Young-diagram inequalities for an SU(3) strip with four sites, one triangle and one pendant site per cell

For each n ∈ ℤ, the sites aₙ, bₙ, cₙ and dₙ have three states (colours), P swaps two sites, and

H = Σₙ [P(aₙ, bₙ) + P(bₙ, cₙ) + P(aₙ, cₙ) + P(bₙ, dₙ) + P(cₙ, aₙ₊₁)].

Bound the ground-state energy per cell, e, in exact rationals.

Bounds and percentage ranges are rounded outwards (lower ends down, upper ends up), but values after ≈ are rounded to the nearest. The gap and percentages come from the printed bounds.

Averaged over n, let x = ⟨P(aₙ, bₙ) + P(bₙ, cₙ)⟩/2, y = ⟨P(aₙ, cₙ)⟩, z = ⟨P(bₙ, dₙ)⟩ and u = ⟨P(cₙ, aₙ₊₁)⟩, so that e = 2x + y + z + u. A block here is two groups of sites, with one coupling inside each and one between them. The sum P(A) of all swaps in a group equals Σ(column − row) over the boxes of its Young diagram, which has at most three rows and is written by row lengths. The swaps across are P(A; B) = P(A ∪ B) − P(A) − P(B), and α⊗β → γ gives the diagrams of A, B and A ∪ B. A block's lowest level, averaged over its images under the lattice's symmetries, is a linear inequality on the means, and a linear program combines these.

Single bonds give x ≥ −1, y ≥ −1, z ≥ −1 and u ≥ −1, so e ≥ −2 − 1 − 1 − 1 = −5. Such blocks of three gain nothing in x, y, z and u alone.

Blocks of four sites:
- P(a₁, b₁, a₂; c₁) is least for [21]⊗[1] → [211], at −2 − 0 = −2, so x + y + u ≥ −2 (the last optimum had −3).
- P(a₁, c₁, d₁; b₁) is least for [21]⊗[1] → [211], at −2 − 0 = −2, so 2x + z ≥ −2 (was −3).
Then e = (x + y + u) + (1/2)(2x + z) + (1/2)z ≥ −2 − 1 − 1/2 = −7/2 = −3.5. An optimal point is x = −1/2, y = −1, z = −1, u = −1/2. Such blocks of five or six gain nothing in x, y, z and u alone.

Bring in the uncoupled p = ⟨P(aₙ, dₙ) + P(cₙ, dₙ)⟩/2, which must cancel in the end:
- P(a₁, b₁, c₁, d₁) is least in [211], at −1 − 2 + 1 = −2, so 2x + y + z + 2p ≥ −2.
- 2P(c₁, d₁; b₁) − P(c₁, d₁) is least for [11]⊗[1] → [111], at 2(−3 + 1) − (−1) = −3, tied with [2]⊗[1] → [21], so 2x + 2z − p ≥ −3.
Then e = (1/5)(2x + y + z + 2p) + (4/5)(x + y + u) + (2/5)(2x + 2z − p) + (1/5)u ≥ −2/5 − 8/5 − 6/5 − 1/5 = −17/5 = −3.4. An optimal point is x = −2/5, y = −3/5, z = −1, u = −1, p = 1/5.

Bring in the uncoupled q = ⟨P(bₙ, aₙ₊₁) + P(cₙ, bₙ₊₁)⟩/2 and r = ⟨P(aₙ, aₙ₊₁) + P(cₙ, cₙ₊₁)⟩/2, which must cancel in the end:
- P(c₁, d₂, a₃; a₂, b₂, c₂) + 2P(a₂, b₂, c₂) is least for [111]⊗[111] → [222], at (−3 + 3 + 3) + 2×(−3) = −3, tied with four others, so 4x + 2y + z + 2u + 2p + 2q + 2r ≥ −3.
- 3P(a₁, b₁, a₂; c₁) − P(a₁, b₁, a₂) is least for [21]⊗[1] → [211], at 3(−2 − 0) − 0 = −6, tied with [3]⊗[1] → [31], so 2x + 3y + 3u − q − r ≥ −6.
- 2P(b₁, a₂; c₁) − P(b₁, a₂) is least for [11]⊗[1] → [111], at 2(−3 + 1) − (−1) = −3, tied with [2]⊗[1] → [21], so 2x + 2u − q ≥ −3.
- 2P(a₁, a₂; c₁) − P(a₁, a₂) is least for [11]⊗[1] → [111], at 2(−3 + 1) − (−1) = −3, tied with [2]⊗[1] → [21], so 2y + 2u − r ≥ −3.
Then e = (4/33)(4x + 2y + z + 2u + 2p + 2q + 2r) + (2/33)(2x + y + z + 2p) + (7/33)(2x + 3y + 3u − q − r) + (1/11)(2x + z) + (4/11)(2x + 2z − p) + (1/33)(2x + 2u − q) + (1/33)(2y + 2u − r) ≥ −4/11 − 4/33 − 14/11 − 2/11 − 12/11 − 1/11 − 1/11 = −106/33 ≈ −3.2121. An optimal point is x = −43/66, y = −20/33, z = −23/33, u = −20/33, p = 10/33, q = 16/33, r = 19/33.

All two-group blocks of up to six among seven consecutive sites (ordered a₁, b₁, c₁, d₁, a₂, …), with 17 unknowns, stay at −106/33. The uncoupled p, q and r were picked with hindsight, by trying subsets of the means in this program's certificate.

From above, take products of antisymmetrized blocks. A swap is −1 inside one, and between blocks its mean is the chance of equal colours. Periods of 1, 2 and 3 cells were searched.
- Single sites, repeated every cell: give colour 1 to a₁, d₁, colour 2 to b₁ and colour 3 to c₁. Then x = 0, y = 0, z = 0 and u = 0, so e ≤ 0.
- Pairs, repeated every two cells: antisymmetrize a₁c₁ in colours {1, 2}, b₁d₁ in colours {1, 3}, a₂c₂ in colours {1, 3} and b₂d₂ in colours {1, 2}. Then x = 1/4, y = −1, z = −1 and u = 1/4, so e ≤ −5/4 = −1.25.
- Up to three sites, repeated every cell: antisymmetrize a₁b₁c₁ in a singlet; give colour 1 to d₁. Then x = −1, y = −1, z = 1/3 and u = 1/3, so e ≤ −7/3 ≈ −2.3333.

Numerically, weighted clusters of 9 sites certify e ≥ −2.949 (0.7 s for the best cluster tried), and a matrix-product state of bond dimension 32 certifies e ≤ −2.868 (5 s). The gap between the rational bounds −106/33 and −7/3 is 0.879, about 19% of the best upper bound's depth below the infinite-temperature energy of 5/3. By the numerical bounds, the rational lower bound's own error is 29 to 40% of that gap.

The matrix-product state has x = −0.7460, y = −0.8880, z = −0.4087, u = −0.0799, p = 0.4808, q = 0.4770 and r = 0.4145 (uncertified). Its excess over −106/33 is the sum of each inequality's slack times its multiplier:

inequality | slack | multiplier | product
4x + 2y + z + 2u + 2p + 2q + 2r ≥ −3 | 0.4161 | 4/33 | 0.0504
2x + y + z + 2p ≥ −2 | 0.1729 | 2/33 | 0.0105
2x + 3y + 3u − q − r ≥ −6 | 0.7128 | 7/33 | 0.1512
2x + z ≥ −2 | 0.0993 | 1/11 | 0.0090
2x + 2z − p ≥ −3 | 0.2098 | 4/11 | 0.0763
2x + 2u − q ≥ −3 | 0.8712 | 1/33 | 0.0264
2y + 2u − r ≥ −3 | 0.6497 | 1/33 | 0.0197

These products, from the rounded means, add up to 0.3435.

With coupling J on the u bonds, e = 2x + y + z + Ju. Leaving out the uncoupled pairs, the inequalities above give:

J | optimal x, y, z, u | e ≥
0 to 1 | −1/2, −1, −1, −1/2 | −3 − (1/2)J
1 to 4 | −1/2, −1/2, −1, −1 | −5/2 − J